An off-centre donor in a flat parabolic wire and a perpendicular magnetic field

The confinement has ω_x = 1, and B = 2 lies along z. In effective atomic units and without spin, H = ½(p + A)² + ½(x − 1)² − 1/r, with A = (0, 2x). Enclose E, the lowest level, in the 2D continuum.

Bounds, including intermediate ones, are rounded outwards (lower ones down, upper ones up), and each ε up to which W ≥ 0 is proved is rounded down. Gaps and percentages come from the printed numbers.

Expanded, H = H₀ − 1/r with H₀ = ½p² + 2.5x² − x + 2x p_y + 0.5. Its normal modes have Ω⁴ − 5Ω² = 0, or Ω = 0 and 2.236. So its spectrum starts at E₀ ≈ 1.118.

By the diamagnetic inequality, 0.49(p + A)² − 1/r ≥ −2/0.98. The rest of H is at least 0.073, so E ≥ −1.968. Giving 0.08p² to the attraction puts its level n = 1/2 at −2/0.16. Then H₀ − 0.08p² has Ω⁴ − 4.2Ω² = 0, or Ω = 0 and 2.049; and a classical minimum of −1.6, so it's at least −0.576. Together, E ≥ −13.076. From above, the trial function e^(−λr) with n, m = 1/2, 0 has ⟨H⟩ = 0.5λ² − 2λ + 0.5 + 1.875/λ², and λ = 2.3 gives E ≤ −1.100.

To prove E ≥ ε, show that H − ε has no negative eigenvalue. For a share t of the kinetic energy, write H − ε = [t(p² + λ²)/2 − 1/r] + W. The bracket is diagonal in the Sturmians, which are Coulomb functions with the common exponent λ and ⟨1/r⟩ = 1. Its entries are tλn − 1, with n = radial nodes + |m| + ½, so only the first few are negative. If W ≥ 0, then W ≥ WP(PWP)⁻¹PW for any projector P (Aronszajn), and with P on a few Sturmians that leaves a finite matrix. For one function φ, with w = ⟨s, Wφ⟩ on each Sturmian s, the determinant changes sign, so that one negative eigenvalue is lifted, if ⟨φ, Wφ⟩ + Σw²/(tλn − 1) < 0. Sturmians left out of a table have w = 0.

Take t = 0.15, λ = 7 and ε = −4.1. Then H₀ − 0.075p² has Ω⁴ − 4.25Ω² = 0, or Ω = 0 and 2.06155; and a classical minimum of −1.2, so it's at least −0.16923. That is at least ε + tλ²/2 = −0.425, so W ≥ 0. For the single Sturmian φ with n, m = 1/2, 0,
  Wφ = [2.975/r − 19.9 + 2.5x² − x + 2x p_y]φ.
The table has each operator's element between s and φ at λ = 1. By scaling, w is their sum with the weights −19.9/7 ≈ −2.8429, 2.5/7³ ≈ 0.0072886, −1/7² ≈ −0.020408 and 2/7 ≈ 0.28571, plus 2.975 for s = φ.
s (n, m) | overlap | x² | x | x p_y | w | tλn − 1 | w²/(tλn − 1)
1/2, 0 | 1/2 | 3/8 | 0 | 0 | 1.556 | −0.475 | −5.097
3/2, 0 | −1/2 | −9/8 | 0 | 0 | 1.413 | 0.575 | 3.472
3/2, 1 | 0 | 0 | 3√2/8 | 0 | −0.01082 | 0.575 | 2.0e-4
3/2, −1 | 0 | 0 | 3√2/8 | 0 | −0.01082 | 0.575 | 2.0e-4
5/2, 0 | 0 | 9/8 | 0 | 0 | 0.008200 | 1.625 | 4.1e-5
5/2, 1 | 0 | 0 | −√6/8 | 0 | 0.006249 | 1.625 | 2.4e-5
5/2, −1 | 0 | 0 | −√6/8 | 0 | 0.006249 | 1.625 | 2.4e-5
5/2, 2 | 0 | 5√6/16 | 0 | √6/8 | 0.09306 | 1.625 | 0.0053
5/2, −2 | 0 | 5√6/16 | 0 | −√6/8 | −0.08190 | 1.625 | 0.0041
7/2, 0 | 0 | −3/8 | 0 | 0 | −0.002733 | 2.675 | 2.8e-6
7/2, 2 | 0 | −√30/16 | 0 | 0 | −0.002495 | 2.675 | 2.3e-6
7/2, −2 | 0 | −√30/16 | 0 | 0 | −0.002495 | 2.675 | 2.3e-6
The last column and ⟨φ, Wφ⟩ = 1.556 add up to −0.059 < 0. That lifts the bracket's only negative entry, so E ≥ −4.1.

A mixture φ = Σ c·s does better, at t = 0.14, λ = 5 and ε = −2.27. Then H₀ − 0.07p² has Ω⁴ − 4.3Ω² = 0, or Ω = 0 and 2.07364; and a classical minimum of −14/15, so it's at least 0.10348. That covers ε + tλ²/2 = −0.52. With ⟨X⟩ for ⟨s, Xφ⟩ at λ = 5,
  w = ⟨s, Wφ⟩ = 4.3·n·c − 9.73⟨1⟩ + 2.5⟨x²⟩ − ⟨x⟩ + 2⟨x p_y⟩.
s (n, m) | c | ⟨1⟩ | ⟨x²⟩ | ⟨x⟩ | ⟨x p_y⟩ | w | tλn − 1 | w²/(tλn − 1)
1/2, 0 | 4 | 0.50000 | 0.021000 | 0 | 0 | 3.7875 | −0.65 | −22.069
3/2, 0 | −1 | −0.70000 | −0.075000 | 0 | 0 | 0.17350 | 0.05 | 0.60205
3/2, 1 | 0 | 0 | 0 | 0.14849 | 0 | −0.14849 | 0.05 | 0.44099
3/2, −1 | 0 | 0 | 0 | 0.14849 | 0 | −0.14849 | 0.05 | 0.44099
5/2, 0 | 0 | 0.20000 | 0.099000 | 0 | 0 | −1.6985 | 0.75 | 3.8465
5/2, 1 | 0 | 0 | 0 | −0.13472 | 0 | 0.13472 | 0.75 | 0.0242
5/2, −1 | 0 | 0 | 0 | −0.13472 | 0 | 0.13472 | 0.75 | 0.0242
5/2, 2 | 0 | 0 | 0.055114 | 0 | 0.36742 | 0.87263 | 0.75 | 1.0153
5/2, −2 | 0 | 0 | 0.055114 | 0 | −0.36742 | −0.59706 | 0.75 | 0.47531
7/2, 0 | 0 | 0 | −0.057000 | 0 | 0 | −0.14250 | 1.45 | 0.0140
7/2, 1 | 0 | 0 | 0 | 0.034641 | 0 | −0.034641 | 1.45 | 8.28e-4
7/2, −1 | 0 | 0 | 0 | 0.034641 | 0 | −0.034641 | 1.45 | 8.28e-4
7/2, 2 | 0 | 0 | −0.041079 | 0 | −0.13693 | −0.37656 | 1.45 | 0.0978
7/2, −2 | 0 | 0 | −0.041079 | 0 | 0.13693 | 0.17116 | 1.45 | 0.0202
9/2, 0 | 0 | 0 | 0.012000 | 0 | 0 | 0.030000 | 2.15 | 4.19e-4
9/2, 2 | 0 | 0 | 0.0094868 | 0 | 0 | 0.023717 | 2.15 | 2.62e-4
9/2, −2 | 0 | 0 | 0.0094868 | 0 | 0 | 0.023717 | 2.15 | 2.62e-4
Here Σ cw = 14.98 and the last column sums to −15.06. Their total is negative, so E ≥ −2.27.

Now P takes all Sturmians with n ≤ N. The upper bound is Rayleigh–Ritz's in the same shells, with its own λ, and both are checked in interval arithmetic.
N | functions | λ | t | lower | upper | gap/binding | seconds, given λ
1/2 | 1 | 7 | 0.15 | −4.1 | −1.10 | 1.2 | 0.02
3/2 | 4 | 4.5 | 0.15 | −2.06 | −1.15 | 0.37 | 0.02
5/2 | 9 | 4 | 0.15 | −1.51 | −1.281 | 0.094 | 0.02
9/2 | 25 | 4 | 0.148 | −1.330 | −1.3061 | 0.0098 | 0.03
13/2 | 49 | 4 | 0.14 | −1.3127 | −1.30916 | 0.0015 | 0.02
19/2 | 100 | 5 | 0.129 | −1.30992 | −1.309698 | 9.1e-5 | 0.07
27/2 | 196 | 5 | 0.12 | −1.3097428 | −1.30973630 | 2.7e-6 | 0.09
39/2 | 400 | 6 | 0.1 | −1.309737177 | −1.309737145 | 1.3e-8 | 0.3
With E₀ ≈ 1.1180339887, the binding energy obeys 2.427771133 ≤ E₀ − E ≤ 2.427771166, and relative gaps use its lower end. The earlier lower bounds fall short of the best upper one by 27% (diamagnetic inequality), 485% (shared kinetic energy), 115% (one-function projection) and 40% (mixture).

Perturbation theory from −2 adds 0.96875 at first order, and −0.2426 (|m| = 0), −21/256 (|m| = 1) and −0.3172 (|m| = 2) at second order. Its total, −1.673, is below the best lower bound by 15% of the binding energy.

Keeping only the lowest angular momenta, at N = 19/2 and the same λ, with t searched afresh:
max abs(m) | its weight in ψ at N = 39/2 (uncertified) | lower | upper
0 | 0.9573 | −1.81 | −1.13
1 | 0.0151 | −1.69 | −1.16
2 | 0.0253 | −1.348 | −1.297
3 | 0.0011 | −1.341 | −1.3009
4 | 0.0011 | −1.3140 | −1.3086

At N = 19/2 and λ = 5, a small t leaves more Sturmians with tλn < 1, and a large t makes W ≥ 0 fail sooner:
t | 1/(tλ) | W ≥ 0 is proved up to ε = | lower
0.01 | 20.0 | 0.966 | none found
0.03 | 6.67 | 0.655 | −1.3122
0.07 | 2.86 | −0.013 | −1.31020
0.129 | 1.55 | −1.296 | −1.30992
0.16 | 1.25 | −2.576 | −2.58

The best Ritz function's moments (uncertified), with the first trial's in brackets, are ⟨1/r⟩ ≈ 4.24 (4.60), ⟨x²⟩ ≈ 0.152 (0.142), ⟨y²⟩ ≈ 0.150 (0.142), ⟨x⟩ ≈ 0.0897 (0) and ⟨L_z⟩ ≈ −0.0117 (0).

Varying B:
B | E₀ | binding at least | at most
0.7 | 0.6103 | 2.0598 | 2.0599
1.4 | 0.8602 | 2.2480 | 2.2482
2 | 1.118 | 2.4277 | 2.4278
2.8 | 1.487 | 2.6644 | 2.6645

The lowest level of H + gx is concave in g, and its slope is the mean ⟨x⟩. So the chords between lower bounds at ±g and E ≤ −1.309737145 enclose that mean.
g | lower at g | lower at −g | mean ≥ | ≤
0.3 | −1.287325888 | −1.341654935 | 0.074 | 0.107
0.03 | −1.307092278 | −1.312476432 | 0.0881 | 0.0914
0.003 | −1.309468465 | −1.310006832 | 0.08956 | 0.08990